Model of an ion on sidebands of two modes with a Stark term: bounds on ⟨a†a⟩

A doublet (σz = ±1, σ₊ = σ₋† = |↑⟩⟨↓|) couples to untruncated oscillators a and b. In units of a's quantum,
H = a†a + 1.5b†b + 1.5σz + 0.5σz a†a + 0.6(a²σ₊ + a†²σ₋) + 0.8(b†σ₊ + bσ₋).
Enclose ⟨a†a⟩ in the lowest of the states that H connects to |0,0,↓⟩ (no quanta in a, none in b).

Bounds are rounded outwards (lower ones down, upper ones up), and pivots are rounded down. Widths come from the printed numbers.

a²σ₊ annihilates |0,0,↓⟩, and b†σ₊ and a†²σ₋ alternately generate |0,0,↓⟩, |0,1,↑⟩, |2,1,↓⟩, |2,2,↑⟩, |4,2,↓⟩, …. In this chain d(n) = ⟨n|H|n⟩ and β(n) = ⟨n−1|H|n⟩², counting sites from 0.
|2j,j,↓⟩: d(2j) = 2j + 1.5j − 1.5 − 0.5(2j) = 2.5j − 1.5, β(2j) = 0.36(2j)(2j−1).
|2j,j+1,↑⟩: d(2j+1) = 2j + 1.5(j+1) + 1.5 + 0.5(2j) = 4.5j + 3, β(2j+1) = 0.64(j+1).
Thus d = −1.5, 3, 1, 7.5, 3.5, 12, 6, 16.5, … and β = 0, 0.64, 0.72, 1.28, 4.32, 1.92, 10.8, 2.56, ….

The lowest state is a trial state for H + εa†a, whose lowest level therefore obeys E(ε) ≤ E(0) + ε⟨a†a⟩. So E(0) is needed from above, and E(±ε) from below. The state ψ = (200, −37, 12, −2) has Σψ² = 41517 and Σdψ² = −60000 + 4107 + 144 + 30 = −55719, and the links subtract 2(7400√0.64 + 444√0.72 + 24√1.28) ≥ 12647.7, so ⟨H⟩ ≤ (−55719 − 12647.7)/41517 ≤ −1.6467. Its own value of a†a, (288 + 8)/41517 ≈ 0.00713, is no bound.

For ε = 0.05, d(2j) = 2.6j − 1.5 and d(2j+1) = 4.6j + 3. For any weight q > 0, a link can lower the energy by at most qψ(n)² + (β/q)ψ(n−1)², by a completed square. So H ≥ diag R, with R(n) = d(n) − q(n) − β(n+1)/q(n+1) and q(0) = 0. The weights q(2j) = 2j and q(2j+1) = 3.2(j+1) give
R(2j) = 2.6j − 1.5 − 2j − 0.2 = 0.6j − 1.7,
R(2j+1) = 4.6j + 3 − 3.2(j+1) − 0.36(2j+1) = 0.68j − 0.56.
Beyond site 3, R(n) ≥ R(4) = −0.5 ≥ x = −1.6467, so there the pivots of H − x, eliminated inwards by p(n) = d(n) − x − β(n+1)/p(n+1), are at least q(n). From q(4) = 4, rounding down:
p(3): 9.2467 − 4.32/4 → 8.1667
p(2): 2.7467 − 1.28/8.1667 → 2.5899
p(1): 4.6467 − 0.72/2.5899 → 4.3686
p(0): 0.1467 − 0.64/4.3686 → 0.0001
All are positive, so E(0.05) ≥ −1.6467.

For ε = −0.05, d(2j) = 2.4j − 1.5 and d(2j+1) = 4.4j + 3. The same q gives R(2j) = 0.4j − 1.7 and R(2j+1) = 0.48j − 0.56. Beyond site 3, R(n) ≥ R(4) = −0.9 ≥ x = −1.6474, and from q(4) = 4:
p(3): 9.0474 − 4.32/4 → 7.9674
p(2): 2.5474 − 1.28/7.9674 → 2.3867
p(1): 4.6474 − 0.72/2.3867 → 4.3457
p(0): 0.1474 − 0.64/4.3457 → 0.0001
So E(−0.05) ≥ −1.6474.

Hence ⟨a†a⟩ ≥ (−1.6467 + 1.6467)/0.05 = 0 (which is trivial) and ⟨a†a⟩ ≤ (−1.6467 + 1.6474)/0.05 = 0.014. With more digits in the energies, and ⟨a†a⟩ ≈ 0.00772 as the scale:
last site kept | ε | lower | upper | width/⟨a†a⟩
1 | ±0.1 | −0.12 | 0.12 | 31
1 | ±0.01 | −1.13 | 1.13 | 293
1 | ±0.001 | −11.3 | 11.3 | 2927
3 | ±0.1 | 0.0063 | 0.0092 | 0.38
3 | ±0.01 | 0.000 | 0.015 | 1.9
3 | ±0.001 | −0.07 | 0.08 | 19
7 | ±0.1 | 0.0070 | 0.0085 | 0.19
7 | ±0.01 | 0.00765 | 0.00779 | 0.018
7 | ±0.001 | 0.007711 | 0.007727 | 0.0021

The curvature −E″(0) ≈ 0.014 adds about 0.014|ε| to the width at small ε, while errors in the energies are divided by |ε|. From the row with last site 7 and ε = ±0.001, 0.007711 ≤ ⟨a†a⟩ ≤ 0.007727.